Local energies for the Bose–Hubbard model on a graph of seven sites and 14 bonds

The bonds ⟨ij⟩ are 1–2, 1–3, 1–4, 2–3, 2–4, 2–5, 3–4, 3–6, 4–5, 4–6, 4–7, 5–6, 5–7, 6–7. N bosons have H = −Σ t(bᵢ†bⱼ + bⱼ†bᵢ) + Σ U nᵢ(nᵢ − 1)/2. Enclose the lowest eigenvalue E₀ for
  (a) N = 2; t = 2 on 1–2, 1–3, 5–7, 6–7 and 1 elsewhere; U = 4
  (b) N = 2; t = 2 on 1–4, 2–5, 3–6, 4–7 and 1 elsewhere; U = −2 on sites 1, 7 and 20 elsewhere

Bounds are rounded outwards (lower ones down, upper ones up). Percentages come from the rounded numbers as printed.

(a) Use the symmetric wavefunction ψ of the N positions, labelled by the sites' occupations. A hop from a site with n bosons then carries a factor n. No off-diagonal element is positive, so by Perron–Frobenius some ground state is nonnegative and has every symmetry. Up to the site permutations (2 3)(5 6) and (1 7)(2 5)(3 6), the amplitudes (with their weights) are ψ₁ on 2000000 (2), ψ₂ on 1100000 (8), ψ₃ on 1001000 (4), ψ₄ on 1000100 (8), ψ₅ on 1000001 (2), ψ₆ on 0200000 (4), ψ₇ on 0110000 (4), ψ₈ on 0101000 (8), ψ₉ on 0100100 (4), ψ₁₀ on 0100010 (4), ψ₁₁ on 0002000 (1). The weight w counts the configurations that share an amplitude, times N!/Π nᵢ!. H is symmetric for the squared norm Σ wψ², and ⟨H⟩ = Σ wψ(Hψ)/Σ wψ². On the amplitudes, H acts as
  (Hψ)₁ = 4ψ₁ − 8ψ₂ − 2ψ₃
  (Hψ)₂ = −2ψ₁ − ψ₂ − ψ₃ − ψ₄ − 2ψ₆ − 2ψ₇ − ψ₈
  (Hψ)₃ = −ψ₁ − 2ψ₂ − 2ψ₄ − ψ₅ − 4ψ₈ − ψ₁₁
  (Hψ)₄ = −ψ₂ − ψ₃ − ψ₄ − 2ψ₅ − ψ₈ − 2ψ₉ − 2ψ₁₀
  (Hψ)₅ = −2ψ₃ − 8ψ₄
  (Hψ)₆ = −4ψ₂ + 4ψ₆ − 2ψ₇ − 2ψ₈ − 2ψ₉
  (Hψ)₇ = −4ψ₂ − 2ψ₆ − 2ψ₈ − 2ψ₁₀
  (Hψ)₈ = −ψ₂ − 2ψ₃ − ψ₄ − ψ₆ − ψ₇ − 2ψ₈ − ψ₉ − ψ₁₀ − ψ₁₁
  (Hψ)₉ = −4ψ₄ − 2ψ₆ − 2ψ₈ − 2ψ₁₀
  (Hψ)₁₀ = −4ψ₄ − 2ψ₇ − 2ψ₈ − 2ψ₉
  (Hψ)₁₁ = −4ψ₃ − 8ψ₈ + 4ψ₁₁
The row sums are −6, −10, −11, −10, −10, −6, −10, −11, −10, −10, −8, so E₀ ≥ −11 (Gershgorin).

For any positive ψ, the lowest level is a weighted average of the entry-by-entry ratios Hψ/ψ, as the overlap of ψ with that nonnegative ground state shows. So the least ratio is a lower bound (Barta), while ⟨H⟩ is an upper bound. ψ = (4, 5, 6, 5, 5, 4, 5, 6, 5, 5, 5) gives Hψ = (−36, −48, −58, −52, −52, −36, −50, −58, −50, −52, −52), with ratios of about −9, −9.6, −9.67, −10.4, −10.4, −9, −10, −9.67, −10, −10.4, −10.4. The least gives E₀ ≥ −52/5 = −10.4, and ⟨H⟩ = (−288 − 1920 − 1392 − 2080 − 520 − 576 − 1000 − 2784 − 1000 − 1040 − 260)/(32 + 200 + 144 + 200 + 50 + 64 + 100 + 288 + 100 + 100 + 25) ≤ −9.8695.

ψ = (12, 16, 20, 19, 20, 13, 17, 20, 18, 19, 18) gives Hψ = (−120, −159, −200, −189, −192, −122, −168, −200, −180, −186, −168), with ratios of about −10, −9.94, −10, −9.95, −9.6, −9.38, −9.88, −10, −10, −9.79, −9.33. The least gives E₀ ≥ −10, and ⟨H⟩ = (−2880 − 20352 − 16000 − 28728 − 7680 − 6344 − 11424 − 32000 − 12960 − 14136 − 3024)/(288 + 2048 + 1600 + 2888 + 800 + 676 + 1156 + 3200 + 1296 + 1444 + 324) ≤ −9.8936.

Hence −10 ≤ E₀ ≤ −9.8936, a gap of 1.1% of the trial energy's depth below the best unsymmetrized configuration (at 0). Numerically (uncertified) E₀ ≈ −9.8956, so the lower bound has 98% of the slack.

(b) Now
  (Hψ)₁ = −2ψ₁ − 4ψ₂ − 4ψ₃
  (Hψ)₂ = −ψ₁ − ψ₂ − ψ₃ − 2ψ₄ − ψ₆ − ψ₇ − 2ψ₈
  (Hψ)₃ = −2ψ₁ − 2ψ₂ − 2ψ₄ − 2ψ₅ − 2ψ₈ − 2ψ₁₁
  (Hψ)₄ = −2ψ₂ − ψ₃ − ψ₄ − ψ₅ − 2ψ₈ − ψ₉ − ψ₁₀
  (Hψ)₅ = −4ψ₃ − 4ψ₄
  (Hψ)₆ = −2ψ₂ + 20ψ₆ − 2ψ₇ − 2ψ₈ − 4ψ₉
  (Hψ)₇ = −2ψ₂ − 2ψ₆ − 2ψ₈ − 4ψ₁₀
  (Hψ)₈ = −2ψ₂ − ψ₃ − 2ψ₄ − ψ₆ − ψ₇ − 3ψ₈ − ψ₉ − ψ₁₀ − ψ₁₁
  (Hψ)₉ = −2ψ₄ − 4ψ₆ − 2ψ₈ − 2ψ₁₀
  (Hψ)₁₀ = −2ψ₄ − 4ψ₇ − 2ψ₈ − 2ψ₉
  (Hψ)₁₁ = −8ψ₃ − 8ψ₈ + 20ψ₁₁
The row sums are −10, −9, −12, −9, −8, 10, −10, −13, −10, −10, 4, so E₀ ≥ −13.

ψ = (5, 4, 5, 4, 4, 2, 5, 6, 4, 5, 3) gives Hψ = (−46, −41, −52, −42, −36, −6, −44, −58, −38, −48, −28), with ratios of about −9.2, −10.25, −10.4, −10.5, −9, −3, −8.8, −9.67, −9.5, −9.6, −9.33. The least gives E₀ ≥ −21/2 = −10.5, and ⟨H⟩ = (−460 − 1312 − 1040 − 1344 − 288 − 48 − 880 − 2784 − 608 − 960 − 84)/(50 + 128 + 100 + 128 + 32 + 16 + 100 + 288 + 64 + 100 + 9) = −9808/1015 ≤ −9.6630.

ψ = (17, 14, 18, 14, 13, 5, 14, 19, 12, 15, 10) gives Hψ = (−162, −134, −174, −138, −128, −42, −136, −187, −116, −146, −96), with ratios of about −9.53, −9.57, −9.67, −9.86, −9.85, −8.4, −9.71, −9.84, −9.67, −9.73, −9.6. The least gives E₀ ≥ −69/7 ≥ −9.8572, and ⟨H⟩ = (−5508 − 15008 − 12528 − 15456 − 3328 − 840 − 7616 − 28424 − 5568 − 8760 − 960)/(578 + 1568 + 1296 + 1568 + 338 + 100 + 784 + 2888 + 576 + 900 + 100) ≤ −9.7228.

Hence −9.8572 ≤ E₀ ≤ −9.7228, a gap of 1.7% of the trial energy's depth below the best unsymmetrized configuration (at −2). Numerically E₀ ≈ −9.7252, so the lower bound has 98% of the slack.